O(3) quantum rotors on the body-centred cubic lattice

Each site of the infinite body-centred cubic lattice has a unit vector n with 3 components, whose squared angular momentum L² has levels l(l + 1). A site has 8 neighbours.
H = ½ Σ L_i² − 0.1 Σ_⟨ij⟩ n_i·n_j.
Bound the ground-state energy per site, e.

Bounds are rounded outwards (lower ones down, upper ones up). Gaps come from the printed bounds.

Write the coupling as −0.4n·γn, where the matrix γ has 1/8 on bonds. Then −1 ≤ γ ≤ 1, and dropping L² gives e ≥ −0.4. Next give each bond the share |γ_ij| of its ends' kinetic energy. Its ground state is rotation invariant, and there it is |γ_ij| times the pendulum L² − 0.8 cos θ, with cos θ = n_i·n_j, which is tridiagonal on the zonal harmonics C_l, since cos θ C_l = ((l + 1)C_(l+1) + l C_(l−1))/(2l + 1). Its off-diagonal entries are negative, so putting any positive numbers in place of the C_l bounds it by the least ratio of a row's value to its C_l. Successive ratios C_l/C_(l−1) = 0.129, 0.057, 1, 1, … give at least −0.1033. The shares add up to ½ per site, so e ≥ −0.0517.

Completing a square gives L_i² ≥ div F_i − F_i² for any tangent field F_i. For a matrix B = b(γ), let F_i be the part of (Bn)_i tangent to the sphere, and s = n_i·(Bn)_i. Then L_i² ≥ 2(B_ii − s) + s² − (Bn)_i², and s² − 2s ≥ −1. What is left of H is a quadratic form in unit vectors, which its extreme eigenvalue bounds, so
e ≥ tr b − 1/2 − ½ max(b² + 0.8γ),
with the trace taken per site and the maximum over −1 ≤ γ ≤ 1. Closed walks give tr γ² = 8/8² = 1/8, tr γ⁴ = 216/8⁴ and tr γ⁶ = 8000/8⁶, while tr γ = tr γ³ = tr γ⁵ = 0.
b = 1.114 − 0.359γ has tr b = 1.114 and b² + 0.8γ = 1.240996 + 0.000148γ + 0.128881γ² ≤ 1.3701, so e ≥ −0.0711.
b = 1.06 − 0.387γ − 0.103γ² has tr b ≈ 1.04713 and b² + 0.8γ = 1.1236 − 0.02044γ − 0.068591γ² + 0.079722γ³ + 0.010609γ⁴ ≤ 1.125, so e ≥ −0.0154.
b = 1.043 − 0.383γ − 0.088γ² − 0.036γ³ has tr b = 1.032 and b² + 0.8γ = 1.087849 + 0.001062γ − 0.036879γ² − 0.007688γ³ + 0.03532γ⁴ + 0.006336γ⁵ + 0.001296γ⁶ ≤ 1.0879, so e ≥ −0.0120.
The spherical model's b = √(1.066 − 0.8γ) has tr b ≥ 1.02255 by Gauss quadrature, so e ≥ −0.0105.

From above, independent rotors with |ψ|² = exp(κ cos θ) have ⟨cos θ⟩ = m(κ) = coth κ − 1/κ and energy ¼κm − 0.4m². No κ that was tried goes below 0. Let h = 0.8γn. The Jastrow state |ψ|² = exp(½β Σ n·h) has, by parts, the energy (¼β − ½)⟨n·h⟩. Take β = 0.97. Given the neighbours, n·h has the mean |h|m(β|h|). As m(x)/x falls, |h| ≤ 0.8, and ⟨h²⟩ ≥ 0.08 by Griffiths' inequality, ⟨n·h⟩ ≥ 0.1m(0.776) ≥ 0.02488, and e ≤ −0.0064.

The table collects the lower bounds, by the degree of b. Gaps to −0.0064 are relative to the best trial state's |e|, 0.0064.
method | e ≥ | gap | seconds
single bonds | −0.0517 | 708% | –
degree 1 | −0.0711 | 1011% | 0.006
degree 2 | −0.0154 | 141% | 0.02
degree 3 | −0.0120 | 88% | 0.01
degree 5 | −0.0106 | 66% | 0.02
degree 8 | −0.0105 | 64% | 0.04
square root | −0.0105 | 64% | 0.1
So −0.0105 ≤ e ≤ −0.0064. Second-order perturbation theory gives −(4 × 0.01)/6 ≈ −0.0067, which isn't excluded. Spin waves give −0.4 + 0.877 ≈ 0.48, above a trial state.

With the coupling scaled, and the better lower bound's gap relative to the size of the upper bound:
factor | e ≥ (bonds) | e ≥ (square root) | e ≤ | state | gap
1/8 | −0.000836 | −0.000159 | −0.000104 | Jastrow | 53%
1/4 | −0.003331 | −0.000627 | −0.000415 | Jastrow | 51%
1/2 | −0.01322 | −0.00253 | −0.00164 | Jastrow | 54%
2 | −0.1890 | −0.0592 | −0.0233 | Jastrow | 154%
4 | −0.607 | −0.346 | −0.221 | product | 57%
16 | −4.132 | −3.391 | −3.207 | product | 5.7%